What the relaxed density matrices get wrong

Example 1: germene with its H3–C–Ge–H5 dihedral at 20°, in 6-31G

Germene (CH₄Ge, SMILES C=[GeH2]), turned about its C–Ge bond so that the dihedral H3–C–Ge–H5 is 20° (from 32°). Its nuclei are fixed at these points, in Å:
C 0.089 0.014 −1.465
Ge −0.028 0 0.329
H3 0.055 −0.916 −2.011
H4 −0.279 0.864 −2.018
H5 0.267 −1.235 1.135
H6 0.316 1.207 1.158
We keep 12 electrons in 29 localized RHF/6-31G orbitals, and freeze 30 core electrons. Filled in Hartree–Fock: 1 = σ(C–Ge), 2 = π(C–Ge), 3 = σ(C–H3), 4 = σ(C–H4), 5 = σ(Ge–H5), 6 = σ(Ge–H6). Empty: 7 = σ*(C–Ge), 8 = π*(C–Ge), 9 = σ*(C–H3), 10 = σ*(C–H4), 11 = σ*(Ge–H5), 12 = σ*(Ge–H6). Outer (empty, and beyond the valence shells): 13–16 = s, px, py, pz on C; 17–25 = s, px, py, pz, dxy, dyz, dz², dxz, dx²−y² on Ge; 26 = s on H3; 27 = s on H4; 28 = s on H5; 29 = s on H6.

H is the Hamiltonian in these orbitals, defined by its integrals rounded to doubles, and E₀ is its lowest singlet energy, in this finite basis and not the continuum. Energies are in millihartree, measured from the Hartree–Fock energy, rounded to −2115.11380 hartree. Hartree–Fock means the solution that our iterations reach, which need not be the lowest. Bounds are proved, rounding errors included, and other numbers are only computed. The bounds are rounded outwards, and the windows between them come from the printed numbers. A solve can stop short of its optimum, usually by under 0.1 millihartree, so two solves of the same program can differ slightly.

A lower bound L comes from a semidefinite program that writes H − L as a sum of squares, plus terms that vanish at this electron number and spin. The P, Q and G conditions supply the squares O†O in which O is a sum of terms a_p a_q (P), of terms a†_p a†_q (Q), or of terms a†_p a_q and a constant (G). The T2′ condition supplies (C + u)†(C + u) + (C + v)(C + v)†, whose three-body parts cancel. Here C is a sum of cubic terms a†_p a_q a_r, and u and v are sums of single annihilators. The T1 condition supplies C†C + CC† with C a sum of terms a_p a_q a_r. For a singlet, T1 and T2′ each split by the spin of C, into a doublet and a quartet part. The quartet part of T2′ has no u or v, so it is plain T2. The dual program minimizes the energy over one- and two-electron density matrices that give the vanishing terms a zero mean and no allowed square a negative one. No real state need have these relaxed density matrices. A square's mean is a quadratic form in its coefficients, so each condition says that this form's matrix has no negative eigenvalue. To write it, we normal-order the terms with respect to Hartree–Fock, and count distinct products of spin-orbital operators as orthonormal.

An upper bound comes from a trial state, for which we try two or more choices of orbitals and starting point, suggested by a rough solve with the whole T2′ doublet, and keep the most promising. Apart from the bound, we compute the state's second-order perturbation correction, from a random sample of its terms if there are too many to sum. After the rough solve, each solve starts near the trial state's density matrices or from an earlier solution, so a relaxed value that hardly affects the lower bound can stay too close to the trial state's.

A selected-CI trial state of about 1.4 million determinants in localized orbitals gives E₀ ≤ −192.9, and second-order perturbation theory would lower its energy by 0.83. In the tables of lower bounds, each row adds its own conditions to P, Q and G. T2′ there means its doublet part. Some rows restrict the index triples pqr of C, but not u and v. Occupied means filled in Hartree–Fock, and outer orbitals are the empty ones beyond the valence shells. Before the bound comes the lowest eigenvalue of the added matrix at the relaxed density matrices of P, Q and G, in thousandths. A negative eigenvalue is a violation, and any above −0.05 is shown as 0.
conditions | T2′ triples | lowest eigenvalue | E₀ ≥ | window
(a) P, Q and G alone | 0 | – | −245.6 | 52.7
(b) T1 | – | −14.0 | −230.5 | 37.6
(c) T2 quartet | – | −13.3 | −225.0 | 32.1
(d) T2′ with a repeated index | 2465 | −11.5 | −238.4 | 45.5
(e) T2′ with p empty and q and r occupied, or the reverse | 4002 | −20.7 | −225.0 | 32.1
(f) T2′ in full | 24389 | −34.6 | −195.3 | 2.4

To see how each relaxation gets below the truth, we compare its density matrices with the trial state's, which are themselves only approximate. Write H as its Hartree–Fock energy plus the Fock operator and the repulsion, both normal-ordered with respect to Hartree–Fock. The class (pq|rs) holds the repulsion's terms that move one electron from q to p and another from s to r, and their adjoints, where f is a filled spin orbital and e an empty one. These are their means.
part of H | trial state | (a) | (b) | (c) | (d) | (e) | (f)
Fock operator | 256.5 | 344.1 | 323.4 | 326.2 | 334.8 | 342.0 | 266.7
(fe|fe), double excitations | −368.0 | −471.8 | −443.0 | −431.1 | −458.4 | −421.7 | −373.8
(fe|ef), exchange between a hole and a particle | 75.5 | 107.2 | 97.2 | 94.3 | 103.7 | 106.5 | 77.1
(ff|ee), attraction between a hole and a particle | −301.2 | −667.8 | −567.2 | −550.3 | −579.5 | −621.8 | −314.9
(ff|ff), scattering of two holes | 79.4 | 233.6 | 199.1 | 181.5 | 193.1 | 212.1 | 83.1
(ee|ee), scattering of two particles | 83.5 | 237.7 | 187.9 | 182.0 | 196.0 | 217.3 | 87.3
(ff|fe), a hole making a particle–hole pair | −3.5 | −9.8 | −14.2 | −11.1 | −10.4 | −22.9 | −4.5
(ee|fe), a particle making a particle–hole pair | −15.1 | −18.7 | −13.8 | −16.4 | −17.6 | −36.3 | −16.2
total, before rounding | −192.9 | −245.5 | −230.6 | −224.9 | −238.3 | −224.9 | −195.3
A total can fall slightly below its proved lower bound, as the relaxed density matrices aren't fully converged.

The Fock operator charges for moving electrons. These are the changes in occupation from Hartree–Fock, in thousandths, for some of the orbitals.
orbital | trial state | (a) | (b) | (c) | (d) | (e) | (f)
1 σ(C–Ge) | −37 | −48 | −46 | −47 | −49 | −51 | −39
2 π(C–Ge) | −158 | −207 | −198 | −197 | −198 | −219 | −162
3 σ(C–H3) | −30 | −40 | −38 | −39 | −39 | −40 | −31
5 σ(Ge–H5) | −32 | −46 | −42 | −44 | −45 | −45 | −34
7 σ*(C–Ge) | 32 | 44 | 41 | 41 | 43 | 44 | 33
8 π*(C–Ge) | 146 | 172 | 167 | 176 | 169 | 200 | 149
9 σ*(C–H3) | 23 | 32 | 28 | 29 | 30 | 29 | 23
11 σ*(Ge–H5) | 26 | 39 | 34 | 35 | 37 | 37 | 28
12 σ*(Ge–H6) | 28 | 41 | 36 | 37 | 39 | 39 | 29
13 outer s(C) | 2.6 | 4.0 | 4.1 | 3.5 | 4.0 | 3.7 | 2.7
14 outer px(C) | 7.0 | 9.2 | 9.3 | 8.8 | 9.2 | 9.3 | 7.3
17 outer s(Ge) | 4.1 | 7.9 | 8.3 | 7.2 | 7.8 | 7.4 | 4.5
18 outer px(Ge) | 3.9 | 7.2 | 7.1 | 6.4 | 7.3 | 6.2 | 4.3
21 outer dxy(Ge) | 0.2 | 0.2 | 0.2 | 0.2 | 0.2 | 0.2 | 0.2
26 outer s(H3) | 2.8 | 3.9 | 4.5 | 3.9 | 3.8 | 3.6 | 2.9

Next we sort the amplitudes ⟨a†_a↑ a†_b↓ a_j↓ a_i↑⟩ of the double excitations by their size in the trial state. The entries are the sums of their squares, in thousandths.
size (leaving out those under 0.0003) | number | trial state | (a) | (b) | (c) | (d) | (e) | (f)
over 0.03 | 8 | 91.4 | 118 | 105 | 106 | 112 | 116 | 92.2
0.01 to 0.03 | 68 | 17.3 | 32.2 | 26.7 | 26.8 | 30.5 | 23.7 | 18.0
0.003 to 0.01 | 601 | 17.4 | 59.8 | 37.7 | 34.5 | 47.2 | 29.3 | 18.5
0.001 to 0.003 | 1706 | 5.06 | 24.1 | 16.7 | 14.3 | 20.6 | 9.46 | 5.61
0.0003 to 0.001 | 3609 | 1.22 | 9.68 | 5.53 | 4.31 | 7.64 | 2.61 | 1.42

Last, in each class, some of the single means that P, Q and G get most wrong. Each is of a†_p↑ a†_r↓ a_s↓ a_q↑, normal-ordered and in thousandths, and comes after its coefficient (pq|rs) in H.

Double excitations:
p,q,r,s | (pq|rs) | trial state | (a) | (b) | (c) | (d) | (e) | (f)
1,7,1,7: σ(C–Ge), σ*(C–Ge), σ(C–Ge), σ*(C–Ge) | 105 | −60.5 | −77.2 | −69.6 | −69.8 | −74.8 | −70.4 | −61.2
1,9,1,10: σ(C–Ge), σ*(C–H3), σ(C–Ge), σ*(C–H4) | −16 | 7.3 | 31.5 | 17.5 | 18.0 | 20.8 | 12.7 | 7.8
3,9,3,9: σ(C–H3), σ*(C–H3), σ(C–H3), σ*(C–H3) | 157 | −80.3 | −100.5 | −90.4 | −89.1 | −94.7 | −89.8 | −80.7
3,8,4,8: σ(C–H3), π*(C–Ge), σ(C–H4), π*(C–Ge) | 12 | −5.6 | −23.3 | −13.0 | −13.6 | −13.8 | −8.5 | −6.0
4,10,4,10: σ(C–H4), σ*(C–H4), σ(C–H4), σ*(C–H4) | 157 | −80.3 | −100.3 | −90.4 | −89.1 | −94.7 | −89.9 | −80.7
5,8,6,8: σ(Ge–H5), π*(C–Ge), σ(Ge–H6), π*(C–Ge) | 9 | −5.9 | −26.7 | −12.7 | −15.3 | −13.7 | −8.1 | −6.2
6,12,6,12: σ(Ge–H6), σ*(Ge–H6), σ(Ge–H6), σ*(Ge–H6) | 122 | −92.5 | −112.8 | −102.7 | −100.8 | −105.6 | −102.6 | −93.1

Exchange between a hole and a particle:
p,q,r,s | (pq|rs) | trial state | (a) | (b) | (c) | (d) | (e) | (f)
2,8,7,5: π(C–Ge), π*(C–Ge), σ*(C–Ge), σ(Ge–H5) | −12 | −3.6 | −6.7 | −5.0 | −5.0 | −6.3 | −6.2 | −3.7
2,8,7,6: π(C–Ge), π*(C–Ge), σ*(C–Ge), σ(Ge–H6) | −12 | −3.6 | −6.6 | −5.0 | −5.1 | −6.3 | −6.5 | −3.7
2,8,11,4: π(C–Ge), π*(C–Ge), σ*(Ge–H5), σ(C–H4) | 15 | 3.4 | 7.4 | 5.8 | 4.8 | 6.9 | 5.6 | 3.5
2,8,12,3: π(C–Ge), π*(C–Ge), σ*(Ge–H6), σ(C–H3) | 15 | 3.4 | 7.3 | 5.7 | 4.8 | 6.9 | 5.8 | 3.5

Attraction between a hole and a particle:
p,q,r,s | (pq|rs) | trial state | (a) | (b) | (c) | (d) | (e) | (f)
2,2,8,8: π(C–Ge), π(C–Ge), π*(C–Ge), π*(C–Ge) | 356 | −62.1 | −76.4 | −71.9 | −78.1 | −75.1 | −87.0 | −63.3
5,5,8,8: σ(Ge–H5), σ(Ge–H5), π*(C–Ge), π*(C–Ge) | 266 | −1.7 | −11.4 | −6.8 | −7.2 | −8.7 | −9.7 | −1.9
6,6,8,8: σ(Ge–H6), σ(Ge–H6), π*(C–Ge), π*(C–Ge) | 265 | −1.8 | −11.5 | −7.0 | −7.2 | −8.5 | −10.2 | −2.1
6,6,11,11: σ(Ge–H6), σ(Ge–H6), σ*(Ge–H5), σ*(Ge–H5) | 289 | −0.8 | −8.3 | −3.8 | −4.5 | −5.0 | −7.1 | −1.0

Scattering of two holes:
p,q,r,s | (pq|rs) | trial state | (a) | (b) | (c) | (d) | (e) | (f)
1,1,1,1: σ(C–Ge), σ(C–Ge), σ(C–Ge), σ(C–Ge) | 584 | 6.4 | 15.8 | 13.4 | 11.0 | 13.0 | 13.2 | 6.7
2,2,5,5: π(C–Ge), π(C–Ge), σ(Ge–H5), σ(Ge–H5) | 240 | 2.3 | 13.4 | 9.7 | 9.3 | 10.8 | 13.1 | 2.8
2,2,6,6: π(C–Ge), π(C–Ge), σ(Ge–H6), σ(Ge–H6) | 240 | 2.4 | 13.7 | 9.9 | 9.4 | 10.7 | 13.4 | 2.9

Scattering of two particles:
p,q,r,s | (pq|rs) | trial state | (a) | (b) | (c) | (d) | (e) | (f)
8,8,8,8: π*(C–Ge), π*(C–Ge), π*(C–Ge), π*(C–Ge) | 370 | 59.1 | 73.5 | 67.7 | 69.5 | 71.8 | 81.8 | 59.8
8,8,11,11: π*(C–Ge), π*(C–Ge), σ*(Ge–H5), σ*(Ge–H5) | 275 | 1.7 | 8.0 | 5.6 | 6.8 | 6.3 | 7.3 | 1.9
11,11,11,11: σ*(Ge–H5), σ*(Ge–H5), σ*(Ge–H5), σ*(Ge–H5) | 473 | 9.5 | 16.1 | 12.9 | 12.0 | 13.7 | 14.4 | 9.7
12,12,12,12: σ*(Ge–H6), σ*(Ge–H6), σ*(Ge–H6), σ*(Ge–H6) | 477 | 9.8 | 16.5 | 13.3 | 12.4 | 14.1 | 15.0 | 10.0

A hole making a particle–hole pair:
p,q,r,s | (pq|rs) | trial state | (a) | (b) | (c) | (d) | (e) | (f)
1,2,3,8: σ(C–Ge), π(C–Ge), σ(C–H3), π*(C–Ge) | 15 | 0.0 | −2.8 | −1.1 | −1.1 | −2.0 | −3.8 | −0.1
1,2,4,8: σ(C–Ge), π(C–Ge), σ(C–H4), π*(C–Ge) | 15 | 0.0 | −2.8 | −1.1 | −1.0 | −1.9 | −3.7 | −0.1

A particle making a particle–hole pair:
p,q,r,s | (pq|rs) | trial state | (a) | (b) | (c) | (d) | (e) | (f)
1,7,8,14: σ(C–Ge), σ*(C–Ge), π*(C–Ge), outer px(C) | −60 | 1.9 | 3.9 | 3.3 | 3.0 | 3.9 | 8.0 | 1.9
5,9,8,8: σ(Ge–H5), σ*(C–H3), π*(C–Ge), π*(C–Ge) | 1 | 0.1 | 2.2 | 0.3 | 0.7 | 0.4 | 2.2 | 0.1
6,10,8,8: σ(Ge–H6), σ*(C–H4), π*(C–Ge), π*(C–Ge) | 1 | 0.1 | 2.3 | 0.5 | 0.6 | 0.3 | 2.2 | 0.1
6,11,8,8: σ(Ge–H6), σ*(Ge–H5), π*(C–Ge), π*(C–Ge) | 2 | −0.5 | −2.1 | −1.5 | −1.7 | −0.8 | −3.9 | −0.6

With P, Q and G alone, 15 of the 28 errors here that have a nonzero coefficient lower the energy. Over whole classes, that relaxation's errors are 87.6 in the Fock operator, −103.8 in the double excitations, 31.7 in the exchange, −366.6 + 154.2 + 154.2 = −58.2 in the attraction and scattering together, and −6.3 − 3.6 = −9.9 in the last two classes.

Example 2: diphosphene with its P1–P2 bond stretched to 3.30 Å, in 6-31G*

The definitions and methods carry over from above, with every symbol now referring to this example.

Diphosphene (H₂P₂, SMILES P=P, with its heavy atoms numbered from the left), with its P1–P2 bond stretched from 2.02 to 3.30 Å. Its nuclei are fixed at these points, in Å:
P1 0.175 −1.641 0
P2 −0.175 1.641 0
H3 −1.202 −1.906 0
H4 1.202 1.906 0
We keep 12 electrons in 30 localized RHF/6-31G* orbitals, and freeze 20 core electrons. Filled in Hartree–Fock: 1 = s(P1), 2 = σ(P1–P2), 3 = πz(P1–P2), 4 = σ(P1–H3), 5 = s(P2), 6 = σ(P2–H4). Empty: 7 = σ*(P1–P2), 8 = πz*(P1–P2), 9 = σ*(P1–H3), 10 = σ*(P2–H4). Outer (empty, and beyond the valence shells): 11–19 = s, px, py, pz, dxy, dyz, dz², dxz, dx²−y² on P1; 20–28 = s, px, py, pz, dxy, dyz, dz², dxz, dx²−y² on P2; 29 = s on H3; 30 = s on H4.

Energies are in millihartree, measured from the Hartree–Fock energy, rounded to −682.35809 hartree.

A selected-CI trial state of about 2 million determinants in localized orbitals gives E₀ ≤ −362.4, and second-order perturbation theory would lower its energy by 2.1.
conditions | T2′ triples | lowest eigenvalue | E₀ ≥ | window
(a) P, Q and G alone | 0 | – | −440.9 | 78.5
(b) T1 | – | −26.7 | −434.2 | 71.8
(c) T2′ with q and r occupied | 1080 | −26.2 | −433.1 | 70.7
(d) T2′ with q or r occupied | 9720 | −58.3 | −388.2 | 25.8
(e) T2′ in full | 27000 | −68.0 | −369.1 | 6.7

part of H | trial state | (a) | (b) | (c) | (d) | (e)
Fock operator | 510.0 | 593.1 | 586.8 | 607.3 | 566.9 | 530.4
(fe|fe), double excitations | −496.2 | −648.8 | −631.2 | −600.8 | −541.4 | −512.0
(fe|ef), exchange between a hole and a particle | 191.8 | 250.6 | 237.6 | 247.0 | 214.6 | 197.2
(ff|ee), attraction between a hole and a particle | −1164.7 | −1488.8 | −1470.4 | −1499.4 | −1410.8 | −1179.5
(ff|ff), scattering of two holes | 333.6 | 467.2 | 463.5 | 462.8 | 432.7 | 336.4
(ee|ee), scattering of two particles | 362.6 | 513.7 | 501.6 | 508.9 | 458.2 | 367.3
(ff|fe), a hole making a particle–hole pair | −21.5 | −39.0 | −32.7 | −41.6 | −24.1 | −25.9
(ee|fe), a particle making a particle–hole pair | −77.9 | −88.8 | −89.2 | −117.3 | −84.3 | −82.1
total, before rounding | −362.4 | −440.9 | −434.0 | −433.1 | −388.2 | −368.3

These are the changes in occupation from Hartree–Fock, in thousandths, for some of the orbitals.
orbital | trial state | (a) | (b) | (c) | (d) | (e)
1 s(P1) | −60 | −85 | −79 | −82 | −70 | −68
2 σ(P1–P2) | −423 | −412 | −433 | −454 | −451 | −426
3 πz(P1–P2) | −798 | −759 | −752 | −823 | −822 | −781
4 σ(P1–H3) | −39 | −55 | −53 | −50 | −44 | −43
7 σ*(P1–P2) | 431 | 418 | 424 | 456 | 463 | 436
8 πz*(P1–P2) | 777 | 736 | 732 | 786 | 774 | 762
9 σ*(P1–H3) | 35 | 50 | 47 | 51 | 45 | 39
11 outer s(P1) | 6.8 | 9.6 | 9.9 | 9.9 | 8.7 | 7.5
12 outer px(P1) | 5.8 | 8.6 | 8.8 | 8.8 | 7.6 | 6.6
15 outer dxy(P1) | 7 | 11 | 11 | 11 | 10 | 8
29 outer s(H3) | 2.7 | 3.8 | 4.1 | 3.8 | 3.4 | 3.0

Next we sort the amplitudes ⟨a†_a↑ a†_b↓ a_j↓ a_i↑⟩ of the double excitations by their size in the trial state.
size (leaving out those under 0.0003) | number | trial state | (a) | (b) | (c) | (d) | (e)
over 0.03 | 14 | 360 | 403 | 379 | 384 | 362 | 352
0.01 to 0.03 | 151 | 37.5 | 80.5 | 75.5 | 60.4 | 47.1 | 40.5
0.003 to 0.01 | 523 | 14.6 | 37.2 | 32.6 | 28.8 | 19.9 | 16.4
0.001 to 0.003 | 940 | 2.93 | 11.3 | 10.4 | 7.69 | 4.69 | 3.55
0.0003 to 0.001 | 1776 | 0.60 | 6.1 | 4.6 | 2.7 | 1.2 | 0.85

Last, in each class, some of the single means that P, Q and G get most wrong.

Double excitations:
p,q,r,s | (pq|rs) | trial state | (a) | (b) | (c) | (d) | (e)
1,7,1,7: s(P1), σ*(P1–P2), s(P1), σ*(P1–P2) | 44 | −24.7 | −57.6 | −43.6 | −52.1 | −30.9 | −27.0
1,8,1,8: s(P1), πz*(P1–P2), s(P1), πz*(P1–P2) | 43 | −8.3 | −31.3 | −20.5 | −26.7 | −14.2 | −10.1
2,7,2,7: σ(P1–P2), σ*(P1–P2), σ(P1–P2), σ*(P1–P2) | 113 | −296.3 | −326.4 | −307.5 | −315.5 | −299.4 | −292.8
2,8,2,8: σ(P1–P2), πz*(P1–P2), σ(P1–P2), πz*(P1–P2) | 10 | −8.6 | 21.7 | −6.1 | 35.9 | −2.1 | −8.7
2,8,3,7: σ(P1–P2), πz*(P1–P2), πz(P1–P2), σ*(P1–P2) | 11 | −168.3 | −137.9 | −153.3 | −145.8 | −167.1 | −164.7
3,8,3,8: πz(P1–P2), πz*(P1–P2), πz(P1–P2), πz*(P1–P2) | 127 | −405.1 | −432.9 | −411.0 | −417.2 | −395.6 | −397.2
6,10,6,10: σ(P2–H4), σ*(P2–H4), σ(P2–H4), σ*(P2–H4) | 128 | −90.8 | −116.5 | −105.3 | −110.7 | −97.7 | −92.4

Exchange between a hole and a particle:
p,q,r,s | (pq|rs) | trial state | (a) | (b) | (c) | (d) | (e)
2,7,8,3: σ(P1–P2), σ*(P1–P2), πz*(P1–P2), πz(P1–P2) | 98 | −51.1 | −20.8 | −21.3 | −38.0 | −40.4 | −47.0
3,7,7,3: πz(P1–P2), σ*(P1–P2), σ*(P1–P2), πz(P1–P2) | 12 | 24.6 | −3.5 | 7.9 | 1.7 | 20.1 | 23.5

Attraction between a hole and a particle:
p,q,r,s | (pq|rs) | trial state | (a) | (b) | (c) | (d) | (e)
1,1,7,7: s(P1), s(P1), σ*(P1–P2), σ*(P1–P2) | 297 | −10.3 | −25.2 | −18.6 | −24.9 | −16.2 | −11.8
2,3,8,7: σ(P1–P2), πz(P1–P2), πz*(P1–P2), σ*(P1–P2) | 13 | −143.7 | −122.2 | −122.4 | −154.7 | −133.1 | −144.7

Scattering of two holes:
p,q,r,s | (pq|rs) | trial state | (a) | (b) | (c) | (d) | (e)
2,2,2,2: σ(P1–P2), σ(P1–P2), σ(P1–P2), σ(P1–P2) | 323 | 134.5 | 150.6 | 146.6 | 155.8 | 150.7 | 131.5
2,2,3,3: σ(P1–P2), σ(P1–P2), πz(P1–P2), πz(P1–P2) | 266 | 118.8 | 90.8 | 119.7 | 96.2 | 139.5 | 114.7
5,5,5,5: s(P2), s(P2), s(P2), s(P2) | 505 | 11.3 | 30.4 | 27.5 | 28.7 | 17.3 | 11.8

Scattering of two particles:
p,q,r,s | (pq|rs) | trial state | (a) | (b) | (c) | (d) | (e)
7,7,7,7: σ*(P1–P2), σ*(P1–P2), σ*(P1–P2), σ*(P1–P2) | 318 | 144.9 | 169.5 | 161.6 | 171.3 | 161.7 | 143.6
7,8,7,8: σ*(P1–P2), πz*(P1–P2), σ*(P1–P2), πz*(P1–P2) | 14 | 7.9 | −5.7 | 4.9 | −13.7 | −3.4 | 8.1
9,9,9,9: σ*(P1–H3), σ*(P1–H3), σ*(P1–H3), σ*(P1–H3) | 501 | 11.7 | 20.5 | 17.1 | 17.9 | 14.1 | 12.4

A hole making a particle–hole pair:
p,q,r,s | (pq|rs) | trial state | (a) | (b) | (c) | (d) | (e)
1,3,3,7: s(P1), πz(P1–P2), πz(P1–P2), σ*(P1–P2) | 3 | −2.3 | −10.7 | −7.2 | −8.7 | −3.5 | −3.0
1,8,3,2: s(P1), πz*(P1–P2), πz(P1–P2), σ(P1–P2) | 6 | 7.3 | 14.1 | 12.4 | 19.5 | 8.6 | 7.6
1,8,3,4: s(P1), πz*(P1–P2), πz(P1–P2), σ(P1–H3) | 9 | −0.1 | 7.3 | 2.5 | 6.8 | 1.7 | 0.3
1,18,4,3: s(P1), outer dxz(P1), σ(P1–H3), πz(P1–P2) | −7 | 2.5 | 9.1 | 7.3 | 7.0 | 3.5 | 2.7

A particle making a particle–hole pair:
p,q,r,s | (pq|rs) | trial state | (a) | (b) | (c) | (d) | (e)
1,9,8,18: s(P1), σ*(P1–H3), πz*(P1–P2), outer dxz(P1) | −31 | 7.0 | 12.7 | 11.4 | 21.4 | 7.4 | 7.0
5,27,8,10: s(P2), outer dxz(P2), πz*(P1–P2), σ*(P2–H4) | −9 | 2.3 | 8.0 | 7.1 | 13.9 | 3.4 | 2.4

With P, Q and G alone, 13 of the 23 errors here that have a nonzero coefficient lower the energy. Over whole classes, that relaxation's errors are 83.1 in the Fock operator, −152.6 in the double excitations, 58.8 in the exchange, −324.1 + 133.6 + 151.1 = −39.4 in the attraction and scattering together, and −17.5 − 10.9 = −28.4 in the last two classes.